Certified correlations of the spin-1 Heisenberg dimerized J₁–J₂ chain

Each cell n ∈ ℤ has spins aₙ and bₙ of length 1 (ħ = 1), and

H = Σₙ [−aₙ·bₙ + 2 bₙ·aₙ₊₁ + 0.75 (aₙ·aₙ₊₁ + bₙ·bₙ₊₁)].

Bound the mean of O = aₙ·aₙ₊₁, averaged over n, in every ground state, and then other correlations.

Bounds are rounded outwards (lower ones down, upper ones up). Widths come from the printed bounds.

The spectrum of O runs from −2 to 1. A matrix-product state of bond dimension χ = 48 has energy at most U = −5.5672 per cell. A ground state of H is a trial state for H + tΣₙO, so if that operator's energy is at least L(t), then t⟨O⟩ ≥ L(t) − U.

For t = 2, that operator is the sum of the translates of

K = 0.75 a₁·b₁ − 1.15 a₂·b₂ − 0.6 a₃·b₃ + 1.35 b₁·a₂ + 0.65 b₂·a₃ + 1.35 a₁·a₂ + 1.4 a₂·a₃ + 0.3 b₁·b₂ + 0.45 b₂·b₃.

The lowest sectors of K begin at −7.341 for total spin 0, −8.126 for 1 and −8.1485 for 2. So ⟨O⟩ ≥ (−8.149 + 5.5672)/2 ≥ −1.291.

For t = −1, take

K = −1.6 a₁·b₁ + 0.6 a₂·b₂ + 1.5 b₁·a₂ + 0.5 b₂·a₃ − 0.5 a₁·a₂ + 0.25 a₂·a₃ + 0.75 b₁·b₂.

The lowest sectors of K begin at −4.148 for total spin 0, −4.7513 for 1 and −4.345 for 2. So ⟨O⟩ ≤ (−4.752 + 5.5672)/(−1) ≤ −0.815.

Averaged over translations, any state's density matrix on the consecutive sites a₁, b₁, a₂, b₂, a₃, b₃, a₄ (written a₁…a₄) has equal marginals on its first and last five spins. Minimizing the energy over all such matrices, at round values of t picked with hindsight from the optimization below, gives:

t | L(t) | ⟨O⟩
−2 | −4.073 | ≤ −0.747
−1 | −4.684 | ≤ −0.883
−0.5 | −5.161 | ≤ −0.812
1 | −6.862 | ≥ −1.295
2 | −8.103 | ≥ −1.268
5 | −12.054 | ≥ −1.298

With t optimized for each side, and shown rounded, the interval closes as follows. Each row rests on separate certificates, which are not printed. Widths are fractions of the operator's spectral range.

best cluster tried of each length, by L(0) | L(0) | best t (lower, upper) | ⟨O⟩ | width | time
a₁…b₂ | −6.270 | 4.82, −1.678 | −1.810 to −0.746 | 35% | 0.06 s
a₁…a₃ | −5.825 | 4.18, −1.25 | −1.383 to −0.830 | 18% | 0.1 s
a₁…b₃ | −5.717 | 2.24, −1.0387 | −1.281 to −0.868 | 14% | 0.2 s
a₁…a₄ | −5.696 | 1.99, −0.97 | −1.268 to −0.883 | 13% | 0.9 s

Without any U, a₁…a₄ allows −1.501 to 1; with U = −4.49999 (χ = 1), −1.442 to −0.213; with U = −5.183 (χ = 2), −1.372 to −0.586; with U = −5.503 (χ = 4), −1.296 to −0.822; with U = −5.549 (χ = 8), −1.277 to −0.865.

The same method bounds other means. The last two columns, from the density matrix that gives L(0) and from the trial state, are uncertified.

operator | spectral range | proved on a₁…a₄ | width | at L(0) | trial state
aₙ·bₙ | 3 | 0.765 to 0.990 | 7.5% | 0.916 | 0.880
bₙ·aₙ₊₁ | 3 | −1.737 to −1.347 | 13% | −1.557 | −1.566
aₙ·aₙ₊₁ | 3 | −1.268 to −0.883 | 13% | −1.110 | −1.036
(aₙ·bₙ)² | 3 | 1 to 1.065 | 2.2% | 1.005 | 1.010
(bₙ·aₙ₊₁)² | 3 | 2.377 to 3.257 | 29% | 2.812 | 2.840
aₙ·bₙ₊₁ | 3 | −1.180 to −0.540 | 21% | −0.900 | −0.718
bₙ·aₙ₊₂ | 3 | 0.748 to 0.991 | 8.1% | 0.916 | 0.838
aₙ·aₙ₊₂ | 3 | 0.503 to 0.981 | 16% | 0.845 | 0.644
aₙ·bₙ₊₂ | 3 | 0.342 to 0.991 | 22% | 0.916 | 0.517

These averages over n have consequences. The spins bₙ and aₙ₊₁ are entangled for at least some n, as −1.347 < −1, the limit for separable states.